Cutting a 12-site piece of the triangular lattice into fragments: lower bounds in the Hubbard model

The sites, with one orbital each, lie on a triangular grid:

   1   2   3
 4       5   6   7
   8           9
    10  11  12

The 15 nearest-neighbour bonds are 1–2–3, 5–6–7, 10–11–12, 1–4, 2–5, 3–5, 3–6, 4–8, 6–9, 7–9, 8–10 and 9–12. The Hamiltonian is H = −Σ tᵢⱼhᵢⱼ + U Σ nᵢ↑nᵢ↓, where hᵢⱼ = Σσ (c†ᵢσ cⱼσ + h.c.) hops along a bond. The hopping tᵢⱼ is 0.5 on 3–5, and 1 on the other bonds, with U = 6.

We bound E₀, the lowest energy of this finite lattice model with 10 electrons, using interacting pieces of at most six sites.

Bounds are rounded outwards (lower ones down, upper ones up, after a tiny safety margin that can shift even round values). Gaps and percentages come from the printed numbers.

From above, the best determinant found, which breaks spin symmetry with |n↑ − n↓| up to 0.89, gives −6.818 and a Lanczos vector of spin 0 over 627,264 determinants gives E₀ ≤ −8.934, with a hopping energy of −12.2. For a lower bound, put xᵢ = nᵢ − 1 and qᵢ = xᵢ²/2. Since Σxᵢ = −2, the on-site terms equal 6Σqᵢ − 6, and any multiple μ(Σxᵢ + 2) can be subtracted. If H is cut into pieces, E₀ is at least the sum of their lowest eigenvalues, each taken over all electron numbers N and spins S (Anderson's bound).

Start with the bonds. Each term is shared equally among those of the 15 pieces that contain it. Here μ = −3. Like pieces share a row.

piece | how many | N, S | energy ≥
−h₁₂ + 3q₁ + 2q₂ + (3/2)x₁ + x₂ | 3 | 2, 0 | −1.1249
−h₁₄ + 3(q₁ + q₄) + (3/2)(x₁ + x₄) | 5 | 1, 1/2 or 2, 0 | −1.0001
−h₂₃ + 2(q₂ + q₃) + x₂ + x₃ | 2 | 2, 0 | −1.2361
−(1/2)h₃₅ + 2(q₃ + q₅) + x₃ + x₅ | 1 | 1, 1/2 | −0.5001
−h₃₆ + 2q₃ + (3/2)q₆ + x₃ + (3/4)x₆ | 3 | 2, 0 | −1.3142
−h₆₇ + (3/2)q₆ + 3q₇ + (3/4)x₆ + (3/2)x₇ | 1 | 2, 0 | −1.2123

So E₀ ≥ −3×1.1249 − 5×1.0001 − 2×1.2361 − 0.5001 − 3×1.3142 − 1.2123 = −16.5024. The pieces' ground states disagree: ⟨q₃⟩ is 0.138 in {2, 3} but 0.250 in {3, 5} (the symmetry-averaged trial state has 0.170). Moving a little of a term to the piece where it contributes the higher energy raises the sum.

The next table tunes the shares, then adds a free-electron piece that spans the whole graph (its minimum is −Σ|one-electron levels|), and then lets overlapping pieces trade terms Sᵢ·Sⱼ, xᵢxⱼ and longer hops that cancel in the sum. Each entry has its own tuned μ. A piece that lies inside a larger one is dropped.

pieces | how many | sites in each | equal | tuned | free piece | trades | gap/hopping energy | seconds
bonds | 15 | 2 | −16.51 | −16.22 | −13.41 | −13.41 | 37% | 0.7
stars (a site and its neighbours) | 10 | 3–5 | −11.04 | −10.28 | −10.28 | −10.21 | 10% | 2.3
connected triples | 19 | 3 | −12.84 | −11.98 | −11.44 | −11.06 | 17% | 2.6
connected sets of four | 24 | 4 | −11.95 | −10.13 | −10.13 | −10.00 | 8.7% | 5.5
bonds with all their neighbours | 10 | 4–6 | −10.64 | −9.69 | −9.69 | −9.59 | 5.4% | 11

For the bonds with all their neighbours, the three steps remove 56%, 0% and 6% of the equal shares' gap.

Here is a whole certificate on the bonds with all their neighbours, with the shares from the column “tuned” rounded. Here μ = −1.69, which leaves a constant of −2.62. A piece's slack is its mean in the trial state less its bound.

piece | copies | N, S | energy ≥ | slack
−0.01h₁₂ + 0.03(q₁ + q₂) + 0.01(q₃ + q₅) + 0.01(x₁ + x₂) | 1 | 4, 0 or 4, 1 | −0.011 | 0.011
−0.52h₁₂ − 0.47(h₂₃ + h₂₅) − 0.12h₃₅ − 0.13(h₃₆ + h₅₆) + 1.4q₁ + 3.3q₂ + 1.7(q₃ + q₅) + 0.2q₆ + 0.46x₁ + 1.04x₂ + 0.51(x₃ + x₅) + 0.14x₆ | 1 | 3, 1/2 | −0.928 | 0.138
−0.47h₁₂ − 0.68h₁₄ − 0.35h₄₈ + 3.73q₁ + 0.91q₂ + 3.16q₄ + 0.86q₈ + 0.9x₁ + 0.4x₂ + 0.84x₄ + 0.28x₈ | 1 | 4, 0 | −0.816 | 0.121
−0.32h₁₄ − 0.63h₄₈ − 0.42h₈,₁₀ + 0.84q₁ + 2.79q₄ + 3.49q₈ + 1.09q₁₀ + 0.32x₁ + 0.83x₄ + 0.84x₈ + 0.4x₁₀ | 1 | 3, 1/2 | −0.729 | 0.094
−0.53(h₂₃ + h₂₅) − 0.35h₃₅ − 0.77(h₃₆ + h₅₆) − 0.68h₆₇ − 0.47h₆₉ − 0.2h₇₉ + 1.76q₂ + 4.01(q₃ + q₅) + 4.37q₆ + 2.53q₇ + 0.93q₉ + 0.24x₂ + 1.05(x₃ + x₅) + 1.27x₆ + 0.68x₇ + 0.09x₉ | 1 | 4, 0 | −1.758 | 0.096
−0.03h₃₅ − 0.1(h₃₆ + h₅₆) − 0.23h₆₇ − 0.26(h₆₉ + h₉,₁₂) − 0.28h₇₉ + 0.28(q₃ + q₅) + 1.11q₆ + 1.55q₇ + 1.69q₉ + 0.54q₁₂ + 0.13(x₃ + x₅) + 0.31x₆ + 0.46x₇ + 0.51x₉ + 0.15x₁₂ | 1 | 4, 0 | −0.663 | 0.050
−0.02(h₄₈ + h₁₀,₁₁) − 0.03h₈,₁₀ + 0.05q₄ + 0.18q₈ + 0.15q₁₀ + 0.04q₁₁ + 0.02x₄ + 0.04(x₈ + x₁₀) + 0.01x₁₁ | 1 | 4, 0 | −0.038 | 0.009
−0.09h₆₇ − 0.27h₆₉ − 0.52h₇₉ − 0.68h₉,₁₂ − 0.23h₁₁,₁₂ + 0.32q₆ + 1.92q₇ + 3.28q₉ + 0.51q₁₁ + 2.96q₁₂ − 0.03x₆ + 0.55x₇ + 1.05x₉ + 0.1x₁₁ + 0.65x₁₂ | 1 | 4, 0 | −0.889 | 0.103
−0.55h₈,₁₀ − 0.92h₁₀,₁₁ − 0.66h₁₁,₁₂ + 1.47q₈ + 4.63q₁₀ + 4.92q₁₁ + 1.95q₁₂ + 0.53x₈ + 1.21x₁₀ + 1.44x₁₁ + 0.75x₁₂ | 1 | 4, 0 | −1.129 | 0.130
−0.06(h₉,₁₂ + h₁₀,₁₁) − 0.11h₁₁,₁₂ + 0.1q₉ + 0.13q₁₀ + 0.53q₁₁ + 0.55q₁₂ + 0.04(x₉ + x₁₀) + 0.14(x₁₁ + x₁₂) | 1 | 4, 0 | −0.127 | 0.023

So E₀ ≥ −2.62 − 0.011 − 0.928 − 0.816 − 0.729 − 1.758 − 0.663 − 0.038 − 0.889 − 1.129 − 0.127 = −9.708. The slacks add up to 0.775, which is this certificate's gap up to rounding, and 18% of that lies in the piece on {1, 2, 3, 5, 6}. The best entry in the table of all the cuts gives −9.59 ≤ E₀ ≤ −8.934.